# A lower bound from local energies: 5 electrons in 4 orbitals of MnH₂(CO)₄ with its Mn–C10 bond stretched to 2.75 Å

MnH₂(CO)₄, octahedral at the metal, with its Mn–C10 bond stretched from 1.91 to 2.75 Å. Its heavy atoms lie in the yz plane. Bond lengths in Å: C6–O7 1.15. We keep 5 electrons in 4 atom-centred combinations of ROHF/6-31G orbitals of the doublet, and freeze the other 78. They are 1 = px(C6), 2 = px(O7), 3 = dyz(Mn), 4 = dxy(Mn). Only the Coulomb integrals (pp|qq) and the larger exchange integrals (pq|pq) are kept, and the mean field of the others is included in h. Off-diagonal elements of h that are smaller than 30 millihartree are dropped.

H = Σ h_pq E_pq + ½ Σ (pq|rs) (E_pq E_rs − δ_qr E_ps), where E_pq = a†_p↑ a_q↑ + a†_p↓ a_q↓. It is defined by these rounded integrals, in units of 5 millihartree, with h_pq = h_qp and (pq|rs) = (qp|rs) = (rs|pq). Any others are zero.
h11 = −319, h22 = −360, h33 = −446, h44 = −461, h12 = −38, h14 = 13
(11|11) = 125, (11|22) = 75, (11|33) = 54, (11|44) = 54, (22|22) = 167, (22|33) = 35, (22|44) = 34, (33|33) = 138, (33|44) = 140, (44|44) = 166
(34|34) = 6

Proved bounds are rounded outwards, and the gaps between them come from the printed numbers. Means, estimates and other approximate numbers below are rounded one at a time, so a list of them can miss its exact total in the last digit, and one that shows as zero may just be small. The bounds and gains that are used to compare choices come from unrounded coefficients, so a proof with rounded ones can differ from them. Choices that are combined are tuned again together, so their gains do not simply add.

The aim is to bound the lowest energy E with three up and two down electrons from below, using only a guess at the sizes of the ground state's amplitudes.

## A trial state

For an upper bound use a Gutzwiller state ψ. Start from the determinant with these molecular orbitals, given as unnormalized combinations of orbitals 1 to 4:
two electrons in each of (4, 10, 0, −1) and (0, 0, 1, 0)
one up electron in (−1, 1, 0, 10)
Expand it in occupations of the original orbitals, and multiply each term by g_p for every doubly occupied p, with g = (0.9, 0.5, 0.9, 0.4).
Let z1 be the number of electrons in orbital 1 minus one, m1 its up electrons minus its down electrons, and so on. Summing exactly over the determinants of ψ gives, after rounding,
⟨z⟩ ≈ (−0.39, 0.40, 1.00, −0.01)
⟨z²⟩ ≈ (0.47, 0.47, 1.00, 0.02)
The off-diagonal elements of h contribute −68.758 to its energy and the rest of H −1275.943, both rounded up, so E ≤ −1344.70.

## One square for each pair of determinants

Choose any positive number u_I for each determinant I. If H connects I and J by the element t, take the vector v = u_J |I⟩ ± u_I |J⟩, with the sign of t. The nonnegative operator |t| v v†/(u_I u_J) has that same element, and has |t| u_J/u_I and |t| u_I/u_J on its diagonal. Subtracting one of these for every such pair leaves a diagonal operator, with the values
e_I = H_II − Σ_J |H_IJ| u_J/u_I, summed over J ≠ I.
So E is at least the lowest of these local energies, which is Barta's inequality. The off-diagonal elements of H are the h_pq, for an electron that moves between p and q, and the exchange integrals (pq|pq), for two opposite spins that change places or a pair that moves. Measure the local energies from −1286, the lowest H_II, and write a determinant by what each orbital holds.

Taking every u = 1 gives Gershgorin's bound.

The lowest local energies are those of these determinants, and of any with the same sum:
|022↑⟩: 0 − 2·38 − 13 = −89
|↓↑2↑⟩: 7 − 2·38 − 2·13 = −95
|02↑2⟩: 11 − 2·38 − 2·13 = −91
So E ≥ −1286 − 95 = −1381. The mean local energy, weighted by u², is about 16.83.
That mean is the energy of u itself when the signs are ignored, so no choice of u can give a bound above it.

## Improving the guess

Raising u for a determinant raises its own local energy and lowers its neighbours'. So u should grow where the local energy is lowest. Take u to be a product of factors g^f, like a Jastrow factor, where each f is a simple function of the occupations. These are the families to try:
- each orbital's charge: z1, z2, z3, z4
- Gutzwiller factors: z1², z2², z3², z4²
- each orbital's spin: m1, m2, m3, m4
- spins across the strong hops: m1 m2, m1 m4
- charges across the strong hops: z1 z2, z1 z4
- both ends of a strong hop charged: z1² z2², z1² z4²
- other pairs of charges: z1 z3, z2 z3, z2 z4, z3 z4
- other coupled spins: m3 m4
A family is promising if it accounts for much of the variation in the local energy. So each round shows the share of its variance, weighted by u², that a least-squares fit gains from the family. But the bound depends only on the lowest local energies, so a family helps only if it tells those determinants from their neighbours. The last column is the lowest local energy with that family added, when all the g are tuned to make it highest (computed, not proved). We take the best by that column, for up to four rounds. After each choice we tune the g with a preference for values near 1, round them, and then adjust them in steps of 0.01 to raise the bound. That preference, as well as the rounding, can leave the bound below the value in the table.

## Round 1

| family | share of the variance | lowest local energy |
| --- | --- | --- |
| each orbital's charge | 33% | −95.0 |
| Gutzwiller factors | 29% | −93.0 |
| each orbital's spin | 0% | −91.1 |
| spins across the strong hops | 14% | −88.9 |
| charges across the strong hops | 24% | −92.6 |
| both ends of a strong hop charged | 15% | −92.6 |
| other pairs of charges | 74% | −95.0 |
| other coupled spins | 0% | −95.0 |

Take spins across the strong hops. Tuning, rounding and adjusting the g gives
u = 1.09^(m1 m2) · 0.86^(m1 m4)

The lowest local energies are those of these determinants, and of any with the same sum, where the ratios are shown rounded:
|↑↓2↑⟩: 7 − 76·1.26744 ≈ −89.33
|↓↑2↑⟩: 7 − 102·0.9374 ≈ −88.61
|02↑2⟩: 11 − 76·0.9174 − 26·1.1628 ≈ −88.96
So E ≥ −1286 − 89.33 = −1375.33. The mean local energy, weighted by u², is about 17.08.

## Round 2

| family | share of the variance | lowest local energy |
| --- | --- | --- |
| each orbital's charge | 29% | −66.7 |
| Gutzwiller factors | 22% | −80.3 |
| each orbital's spin | 5% | −87.2 |
| charges across the strong hops | 24% | −75.9 |
| both ends of a strong hop charged | 12% | −76.4 |
| other pairs of charges | 70% | −64.2 |
| other coupled spins | 0% | −88.9 |

Take other pairs of charges. Tuning, rounding and adjusting the g gives
u = 0.68^(m1 m2) · 0.88^(m1 m4) · 0.72^(z1 z3) · 1.35^(z2 z3) · 2.08^(z2 z4) · 1.04^(z3 z4)

The lowest local energies are those of these determinants, and of any with the same sum, where the ratios are shown rounded:
|022↑⟩: 0 − 38·0.8913 − 38·0.6902 − 13·0.3328 ≈ −64.42
|↓↑2↑⟩: 7 − 38·1.12200 − 38·0.31915 − 13·0.86436 − 13·0.41428 ≈ −64.39
|202↑⟩: 156 − 38·3.1334 − 38·2.4265 − 13·0.6944 ≈ −64.30
So E ≥ −1286 − 64.43 = −1350.43. The mean local energy, weighted by u², is about −16.87.

## Round 3

| family | share of the variance | lowest local energy |
| --- | --- | --- |
| each orbital's charge | 8% | −63.3 |
| Gutzwiller factors | 6% | −59.9 |
| each orbital's spin | 2% | −60.6 |
| charges across the strong hops | 13% | −59.2 |
| both ends of a strong hop charged | 2% | −60.6 |
| other coupled spins | 0% | −64.2 |

Take charges across the strong hops. Tuning, rounding and adjusting the g gives
u = 0.31^(m1 m2) · 0.96^(m1 m4) · 0.94^(z1 z3) · 1.81^(z2 z3) · 2.55^(z2 z4) · 0.91^(z3 z4) · 0.45^(z1 z2) · 1.47^(z1 z4)

The lowest local energies are those of these determinants, and of any with the same sum, where the ratios are shown rounded:
|022↑⟩: 0 − 38·0.7853 − 38·0.7237 − 13·0.1823 ≈ −59.71
|↓↑2↑⟩: 7 − 38·1.2734 − 38·0.3435 − 13·0.2091 − 13·0.1960 ≈ −59.71
|↑↓2↑⟩: 7 − 38·1.3817 − 38·0.3727 ≈ −59.67
So E ≥ −1286 − 59.72 = −1345.72. The mean local energy, weighted by u², is about −46.55.

## Round 4

| family | share of the variance | lowest local energy |
| --- | --- | --- |
| each orbital's charge | 14% | −58.8 |
| Gutzwiller factors | 14% | −58.8 |
| each orbital's spin | 4% | −58.9 |
| both ends of a strong hop charged | 6% | −59.0 |
| other coupled spins | 1% | −59.2 |

None of these beats the previous table's best by more than 2 millihartree, so stop.

## Where the slack is

The bound is about 1.02 below the upper bound. In ψ the squares account for 0.59 of that, and local energies above the lowest for 0.42. Rounding accounts for the remaining 0.01. A perfect u would give about −1344.78 (computed, not proved), which is the lowest energy if every off-diagonal element of H is made negative. That is E itself, to these digits, so the fermions' signs cost nothing here.

## Result

So −1345.72 ≤ E ≤ −1344.70 is proved for this Hamiltonian. The window is 1.02 wide (about 5.1 millihartree). Diagonalizing in floating point gives E ≈ −1344.78, which isn't part of the proof.

# The same method for 6 electrons in 6 orbitals of the molecule C=BN with its C–B–N angle at 120°

The molecule CH₄BN (SMILES C=BN), with its C–B–N angle set to 120°. Its heavy atoms lie in the xy plane. Bond lengths in Å: C–B 1.39; B–N 1.36; C–H4 1.08. We keep 6 electrons in 6 atom-centred combinations of RHF/6-31G orbitals, and freeze the other 16. They are 1 = sp(C→H4), 2 = s(H4), 3 = sp(B), 4 = p(N), 5 = pz(C), 6 = pz(B). Only the Coulomb integrals (pp|qq) and the larger exchange integrals (pq|pq) are kept, and the mean field of the others is included in h. Off-diagonal elements of h that are smaller than 20 millihartree are dropped.

H = Σ h_pq E_pq + ½ Σ (pq|rs) (E_pq E_rs − δ_qr E_ps), where E_pq = a†_p↑ a_q↑ + a†_p↓ a_q↓. It is defined by these rounded integrals, in units of 10 millihartree, with h_pq = h_qp and (pq|rs) = (qp|rs) = (rs|pq). Any others are zero.
h11 = −229, h22 = −181, h33 = −170, h44 = −194, h55 = −207, h66 = −169, h12 = −42, h13 = 12, h34 = 13, h56 = −15
(11|11) = 81, (11|22) = 50, (11|33) = 28, (11|44) = 22, (11|55) = 61, (11|66) = 30, (22|22) = 82, (22|33) = 20, (22|44) = 19, (22|55) = 38, (22|66) = 22, (33|33) = 54, (33|44) = 31, (33|55) = 28, (33|66) = 45, (44|44) = 69, (44|55) = 21, (44|66) = 31, (55|55) = 60, (55|66) = 31, (66|66) = 50
(15|15) = 7, (36|36) = 3

The aim is to bound the lowest energy E with three up and three down electrons from below, using only a guess at the sizes of the ground state's amplitudes.

## A trial state

For an upper bound use a Gutzwiller state ψ. Start from the determinant with these molecular orbitals, given as unnormalized combinations of orbitals 1 to 6:
two electrons in each of (5, 5, −1, 0, 0, 0), (0, −1, −6, 20, 0, 0) and (0, 0, 0, 0, 4, 3)
Expand it in occupations of the original orbitals, and multiply each term by g_p for every doubly occupied p, with g = (0.95, 0.75, 0.85, 0.55, 0.7, 0.7).
Summing exactly over the determinants of ψ gives, after rounding,
⟨z⟩ ≈ (0.08, −0.10, −0.57, 0.60, 0.19, −0.19)
⟨z²⟩ ≈ (0.43, 0.42, 0.61, 0.63, 0.36, 0.36)
The off-diagonal elements of h contribute −133.23 to its energy and the rest of H −665.42, both rounded up, so E ≤ −798.65.

## One square for each pair of determinants

The off-diagonal elements of H are the h_pq, for an electron that moves between p and q, and the exchange integrals (pq|pq), for two opposite spins that change places or a pair that moves. Measure the local energies from −702, the lowest H_II, and write a determinant by what each orbital holds.

Taking every u = 1 gives Gershgorin's bound.

The lowest local energies are those of these determinants, and of any with the same sum:
|↑↓02↑↓⟩: 8 − 2·42 − 2·15 − 2·13 − 12 = −144
|↑↓↓↑↑↓⟩: 19 − 2·42 − 2·15 − 2·13 − 2·12 = −145
|↑↓↓↑↓↑⟩: 29 − 2·42 − 2·15 − 2·13 − 2·12 − 7 − 3 = −145
So E ≥ −702 − 145 = −847. The mean local energy, weighted by u², is about −25.70.

## Improving the guess

Take u to be a product of factors g^f, like a Jastrow factor, where each f is a simple function of the occupations. These are the families to try:
- each orbital's charge: z1, z2, z3, z4, z5, z6
- Gutzwiller factors: z1², z2², z3², z4², z5², z6²
- spins across the strong hops: m1 m2, m3 m4, m5 m6
- charges across the strong hops: z1 z2, z3 z4, z5 z6
- both ends of a strong hop charged: z1² z2², z3² z4², z5² z6²
- other pairs of charges: z1 z3, z1 z5, z1 z6, z2 z5, z3 z6, z4 z6
- other coupled spins: m1 m3, m1 m5, m3 m6
The last column is the lowest local energy with that family added, when all the g are tuned to make it highest (computed, not proved).

## Round 1

| family | share of the variance | lowest local energy |
| --- | --- | --- |
| each orbital's charge | 26% | −145.0 |
| Gutzwiller factors | 17% | −135.2 |
| spins across the strong hops | 21% | −134.6 |
| charges across the strong hops | 24% | −137.1 |
| both ends of a strong hop charged | 5% | −135.3 |
| other pairs of charges | 12% | −144.1 |
| other coupled spins | 1% | −144.0 |

Take spins across the strong hops. Tuning, rounding and adjusting the g gives
u = 0.96^(m1 m2) · 0.99^(m3 m4) · 0.81^(m5 m6)

The lowest local energies are those of these determinants, and of any with the same sum, where the ratios are shown rounded:
|↑↓02↑↓⟩: 8 − 96·0.96 − 26·1.01 − 30·0.81 ≈ −134.72
|↑↓↓↑↑↓⟩: 19 − 84·0.9600 − 26·0.9900 − 30·0.8100 − 24·0.9504 ≈ −134.49
|200202⟩: 50 − 84·1.04167 − 30·1.23457 − 34·1.00000 − 26·1.01010 ≈ −134.80
So E ≥ −702 − 134.8 = −836.8. The mean local energy, weighted by u², is about −29.38.

## Round 2

| family | share of the variance | lowest local energy |
| --- | --- | --- |
| each orbital's charge | 26% | −119.5 |
| Gutzwiller factors | 10% | −124.8 |
| charges across the strong hops | 27% | −119.4 |
| both ends of a strong hop charged | 4% | −123.0 |
| other pairs of charges | 10% | −122.4 |
| other coupled spins | 1% | −131.0 |

Take charges across the strong hops. Tuning, rounding and adjusting the g gives
u = 0.54^(m1 m2) · 0.66^(m3 m4) · 0.53^(m5 m6) · 0.59^(z1 z2) · 0.59^(z3 z4) · 0.67^(z5 z6)

The lowest local energies are those of these determinants, and of any with the same sum, where the ratios are shown rounded:
|↑↓↓2↑0⟩: 0 − 96·0.9153 − 28·1.0000 − 12·0.3186 ≈ −119.69
|↑↓02↑↓⟩: 8 − 84·0.9153 − 30·0.7910 − 26·0.8939 − 12·0.3186 ≈ −119.68
|0↑↓220⟩: 14 − 55·1.000 − 30·1.264 − 12·3.139 − 7·0.449 ≈ −119.73
So E ≥ −702 − 119.74 = −821.74. The mean local energy, weighted by u², is about −66.84.

## Round 3

| family | share of the variance | lowest local energy |
| --- | --- | --- |
| each orbital's charge | 54% | −109.9 |
| Gutzwiller factors | 4% | −117.2 |
| both ends of a strong hop charged | 1% | −119.0 |
| other pairs of charges | 5% | −111.9 |
| other coupled spins | 1% | −117.4 |

Take each orbital's charge. Tuning, rounding and adjusting the g gives
u = 0.49^(m1 m2) · 0.5^(m3 m4) · 0.59^(m5 m6) · 0.57^(z1 z2) · 0.58^(z3 z4) · 0.74^(z5 z6) · 0.81^(z1) · 0.72^(z2) · 1.02^(z3) · 1.79^(z4) · 1.04^(z5) · 0.92^(z6)

The lowest local energies are those of these determinants, and of any with the same sum, where the ratios are shown rounded:
|↑↓02↑↓⟩: 8 − 42·0.9671 − 42·0.7641 − 26·0.6610 − 15·0.9013 − 15·0.7053 − 12·0.3579 ≈ −110.29
|2002↑↓⟩: 28 − 84·1.0340 − 26·0.6610 − 15·0.9013 − 15·0.7053 − 24·0.4163 ≈ −110.13
|0↑2↓20⟩: 38 − 42·1.1250 − 12·3.2413 − 30·1.1095 − 13·1.7549 − 12·0.1946 − 7·0.3322 − 3·0.4455 ≈ −110.24
So E ≥ −702 − 110.3 = −812.3. The mean local energy, weighted by u², is about −84.40.

## Round 4

| family | share of the variance | lowest local energy |
| --- | --- | --- |
| Gutzwiller factors | 7% | −107.3 |
| both ends of a strong hop charged | 3% | −109.2 |
| other pairs of charges | 11% | −103.3 |
| other coupled spins | 1% | −107.3 |

Take other pairs of charges. Tuning, rounding and adjusting the g gives
u = 0.51^(m1 m2) · 0.53^(m3 m4) · 0.59^(m5 m6) · 0.62^(z1 z2) · 0.75^(z3 z4) · 0.84^(z5 z6) · 0.92^(z1) · 0.84^(z2) · 0.72^(z3) · 1.58^(z4) · 1.18^(z5) · 0.98^(z6) · 0.93^(z1 z3) · 1.02^(z1 z5) · 1.02^(z1 z6) · 1.08^(z2 z5) · 0.74^(z3 z6) · 0.73^(z4 z6)

The lowest local energies are those of these determinants, and of any with the same sum, where the ratios are shown rounded:
|↑↓02↑↓⟩: 8 − 42·0.9687 − 42·0.6985 − 26·0.6449 − 15·0.8573 − 15·0.5755 − 12·0.2993 ≈ −103.87
|↑↑↓↓↓↑⟩: 29 − 12·5.0831 − 12·3.1133 − 15·0.8457 − 7·1.3383 − 15·0.5833 − 3·1.2392 ≈ −103.88
|200220⟩: 54 − 84·1.1149 − 30·1.2598 − 26·0.5916 − 24·0.4574 ≈ −103.80
So E ≥ −702 − 103.88 = −805.88. The mean local energy, weighted by u², is about −82.52.

## Where the slack is

The bound is about 7.23 below the upper bound. In ψ the squares account for 1.79 of that, and local energies above the lowest for 5.44. A perfect u would give about −799.24 (computed, not proved), which is the lowest energy if every off-diagonal element of H is made negative. The rest of the way to E is the price of ignoring the signs, which can't all be favourable around every loop of moves.

## Result

So −805.88 ≤ E ≤ −798.65 is proved for this Hamiltonian. The window is 7.23 wide (about 72 millihartree). Diagonalizing in floating point gives E ≈ −799.23, which isn't part of the proof.

# The same method for 6 electrons in 5 orbitals of hydrazoic acid with its N1–N2–N3 angle at 125°

Hydrazoic acid (HN₃, SMILES N=[N+]=[N-], with its heavy atoms numbered from the left), with its N1–N2–N3 angle set to 125°. Bond lengths in Å: N1–N2 1.19; N2–N3 1.12. We keep 6 electrons in 5 atom-centred combinations of RHF/6-31G orbitals, and freeze the other 16. They are 1 = sp(N1→N2), 2 = sp(N2→N1), 3 = p(N2), 4 = p(N3), 5 = p(N1). Only the Coulomb integrals (pp|qq) and the larger exchange integrals (pq|pq) are kept, and the mean field of the others is included in h.

H = Σ h_pq E_pq + ½ Σ (pq|rs) (E_pq E_rs − δ_qr E_ps), where E_pq = a†_p↑ a_q↑ + a†_p↓ a_q↓. It is defined by these rounded integrals, in units of 5 millihartree, with h_pq = h_qp and (pq|rs) = (qp|rs) = (rs|pq). Any others are zero.
h11 = −612, h22 = −685, h33 = −612, h44 = −459, h55 = −531, h12 = −148, h34 = −42, h35 = −37, h45 = 5
(11|11) = 194, (11|22) = 123, (11|33) = 93, (11|44) = 54, (11|55) = 143, (22|22) = 197, (22|33) = 154, (22|44) = 74, (22|55) = 91, (33|33) = 157, (33|44) = 78, (33|55) = 75, (44|44) = 147, (44|55) = 48, (55|55) = 141
(15|15) = 14, (23|23) = 18

The aim is to bound the lowest energy E with three up and three down electrons from below, using only a guess at the sizes of the ground state's amplitudes.

## A trial state

For an upper bound use a Gutzwiller state ψ. Start from the determinant with these molecular orbitals, given as unnormalized combinations of orbitals 1 to 5:
two electrons in each of (43, 50, 0, 0, 0), (0, 0, 23, 50, −6) and (0, 0, 23, −5, 50)
Expand it in occupations of the original orbitals, and multiply each term by g_p for every doubly occupied p, with g = (0.9, 0.9, 0.9, 0.55, 0.5).
Summing exactly over the determinants of ψ gives, after rounding,
⟨z⟩ ≈ (−0.13, 0.13, 0.14, 0.46, 0.41)
⟨z²⟩ ≈ (0.46, 0.46, 0.43, 0.51, 0.47)
The off-diagonal elements of h contribute −403.03 to its energy and the rest of H −1993.02, both rounded up, so E ≤ −2396.05.

## One square for each pair of determinants

The off-diagonal elements of H are the h_pq, for an electron that moves between p and q, and the exchange integrals (pq|pq), for two opposite spins that change places or a pair that moves. Measure the local energies from −2056, the lowest H_II, and write a determinant by what each orbital holds.

Taking every u = 1 gives Gershgorin's bound.

The lowest local energies are those of these determinants, and of any with the same sum:
|02↑↓2⟩: 17 − 2·148 − 2·42 − 37 − 14 − 5 = −419
|↑↓↑2↓⟩: 32 − 2·148 − 2·37 − 42 − 18 − 14 − 5 = −417
|02022⟩: 43 − 2·148 − 2·42 − 2·37 − 18 − 14 = −443
So E ≥ −2056 − 443 = −2499. The mean local energy, weighted by u², is about −199.40.

## Improving the guess

Take u to be a product of factors g^f, like a Jastrow factor, where each f is a simple function of the occupations. These are the families to try:
- each orbital's charge: z1, z2, z3, z4, z5
- Gutzwiller factors: z1², z2², z3², z4², z5²
- spins across the strong hops: m1 m2
- charges across the strong hops: z1 z2
- both ends of a strong hop charged: z1² z2²
- other pairs of charges: z1 z3, z1 z5, z2 z3, z2 z5, z3 z4
- other coupled spins: m1 m5, m2 m3, m3 m4, m3 m5, m4 m5
The last column is the lowest local energy with that family added, when all the g are tuned to make it highest (computed, not proved).

## Round 1

| family | share of the variance | lowest local energy |
| --- | --- | --- |
| each orbital's charge | 18% | −403.2 |
| Gutzwiller factors | 11% | −418.2 |
| spins across the strong hops | 36% | −431.5 |
| charges across the strong hops | 33% | −429.0 |
| both ends of a strong hop charged | 1% | −430.3 |
| other pairs of charges | 14% | −417.0 |
| other coupled spins | 23% | −422.5 |

Take each orbital's charge. Tuning, rounding and adjusting the g gives
u = 0.77^(z1) · 0.81^(z2) · 1.02^(z3) · 1.47^(z4) · 1.07^(z5)

The lowest local energies are those of these determinants, and of any with the same sum, where the ratios are shown rounded:
|↑↓↓2↑⟩: 0 − 148·1.05195 − 148·0.95062 − 37·1.04902 − 37·0.95327 − 42·0.69388 − 5·0.72789 ≈ −403.25
|02↑↓2⟩: 17 − 296·0.95062 − 42·1.44118 − 37·0.95327 − 42·0.69388 − 14·0.51786 − 5·1.37383 ≈ −403.45
|↑↓↑2↓⟩: 32 − 148·1.05195 − 148·0.95062 − 37·1.04902 − 37·0.95327 − 32·1.00000 − 42·0.69388 − 5·0.72789 ≈ −403.25
So E ≥ −2056 − 403.45 = −2459.45. The mean local energy, weighted by u², is about −209.01.

## Round 2

| family | share of the variance | lowest local energy |
| --- | --- | --- |
| Gutzwiller factors | 8% | −389.3 |
| spins across the strong hops | 40% | −393.3 |
| charges across the strong hops | 25% | −394.0 |
| both ends of a strong hop charged | 0% | −393.3 |
| other pairs of charges | 43% | −402.0 |
| other coupled spins | 35% | −390.3 |

Take Gutzwiller factors. Tuning, rounding and adjusting the g gives
u = 0.78^(z1) · 0.88^(z2) · 0.9^(z3) · 1.66^(z4) · 0.96^(z5) · 0.99^(z1²) · 0.98^(z2²) · 1.01^(z3²) · 0.78^(z4²) · 0.9^(z5²)

The lowest local energies are those of these determinants, and of any with the same sum, where the ratios are shown rounded:
|↑↓↓↑2⟩: 25 − 148·1.09458 − 148·0.85995 − 42·1.45305 − 37·1.05208 − 42·0.42712 − 5·1.49861 ≈ −389.66
|↑↓↑↓2⟩: 43 − 148·1.09458 − 148·0.85995 − 42·1.45305 − 37·1.05208 − 18·1.00000 − 42·0.42712 − 5·1.49861 ≈ −389.66
|20220⟩: 88 − 296·1.16286 − 74·1.17345 − 14·1.51479 − 18·0.95605 − 10·0.82381 ≈ −389.70
So E ≥ −2056 − 389.7 = −2445.7. The mean local energy, weighted by u², is about −219.95.

## Round 3

| family | share of the variance | lowest local energy |
| --- | --- | --- |
| spins across the strong hops | 48% | −389.3 |
| charges across the strong hops | 41% | −378.8 |
| both ends of a strong hop charged | 12% | −389.3 |
| other pairs of charges | 53% | −351.2 |
| other coupled spins | 50% | −383.4 |

Take other pairs of charges. Tuning, rounding and adjusting the g gives
u = 0.69^(z1) · 0.73^(z2) · 1.13^(z3) · 1.72^(z4) · 1.02^(z5) · 0.94^(z1²) · 0.94^(z2²) · 0.8^(z3²) · 0.65^(z4²) · 0.88^(z5²) · 1.38^(z1 z3) · 1.39^(z1 z5) · 1.31^(z2 z3) · 1.66^(z2 z5) · 0.72^(z3 z4)

The lowest local energies are those of these determinants, and of any with the same sum, where the ratios are shown rounded:
|↑↓↓2↑⟩: 0 − 148·0.9348 − 148·0.8352 − 42·0.8086 − 37·0.8826 − 37·0.5615 − 5·0.8029 ≈ −353.37
|↑↓↑2↓⟩: 32 − 148·0.9348 − 148·0.8352 − 42·0.8086 − 37·0.8826 − 32·1.0000 − 37·0.5615 − 5·0.8029 ≈ −353.37
|02022⟩: 43 − 296·0.8503 − 84·0.8635 − 74·0.9006 − 18·0.2367 − 14·0.0872 ≈ −353.35
So E ≥ −2056 − 353.37 = −2409.37. The mean local energy, weighted by u², is about −252.83.

## Round 4

| family | share of the variance | lowest local energy |
| --- | --- | --- |
| spins across the strong hops | 60% | −351.2 |
| charges across the strong hops | 0% | −351.2 |
| both ends of a strong hop charged | 1% | −351.2 |
| other coupled spins | 61% | −345.0 |

Take other coupled spins. Tuning, rounding and adjusting the g gives
u = 0.68^(z1) · 0.73^(z2) · 1.15^(z3) · 1.74^(z4) · 0.94^(z1²) · 0.95^(z2²) · 1.26^(z3²) · 0.95^(z4²) · 1.33^(z5²) · 1.36^(z1 z3) · 1.45^(z1 z5) · 1.28^(z2 z3) · 1.73^(z2 z5) · 0.67^(z3 z4) · 1.02^(m1 m5) · 1.02^(m2 m3) · 0.4^(m3 m4) · 0.43^(m3 m5) · 0.44^(m4 m5)

The lowest local energies are those of these determinants, and of any with the same sum, where the ratios are shown rounded:
|↑↓2↑↓⟩: 17 − 148·0.920 − 148·0.902 − 42·1.144 − 37·1.050 − 5·0.661 − 14·0.194 − 5·0.486 ≈ −348.01
|↑↓↑2↓⟩: 32 − 148·0.99739 − 148·0.86544 − 42·0.87380 − 37·0.97301 − 37·0.57765 − 32·0.18490 − 5·0.88224 ≈ −348.10
|↑↓↑↓2⟩: 43 − 148·1.1667 − 148·0.7111 − 42·1.1029 − 37·1.0304 − 42·0.4818 − 5·1.1335 − 18·0.1600 ≈ −348.14
So E ≥ −2056 − 348.15 = −2404.15. The mean local energy, weighted by u², is about −307.78.

## Where the slack is

The bound is about 8.10 below the upper bound. In ψ the squares account for 4.81 of that, and local energies above the lowest for 3.29. A perfect u would give about −2399.47 (computed, not proved), which is the lowest energy if every off-diagonal element of H is made negative. The rest of the way to E is the price of ignoring the signs, which can't all be favourable around every loop of moves.

## Result

So −2404.15 ≤ E ≤ −2396.05 is proved for this Hamiltonian. The window is 8.10 wide (about 41 millihartree). Diagonalizing in floating point gives E ≈ −2399.43, which isn't part of the proof.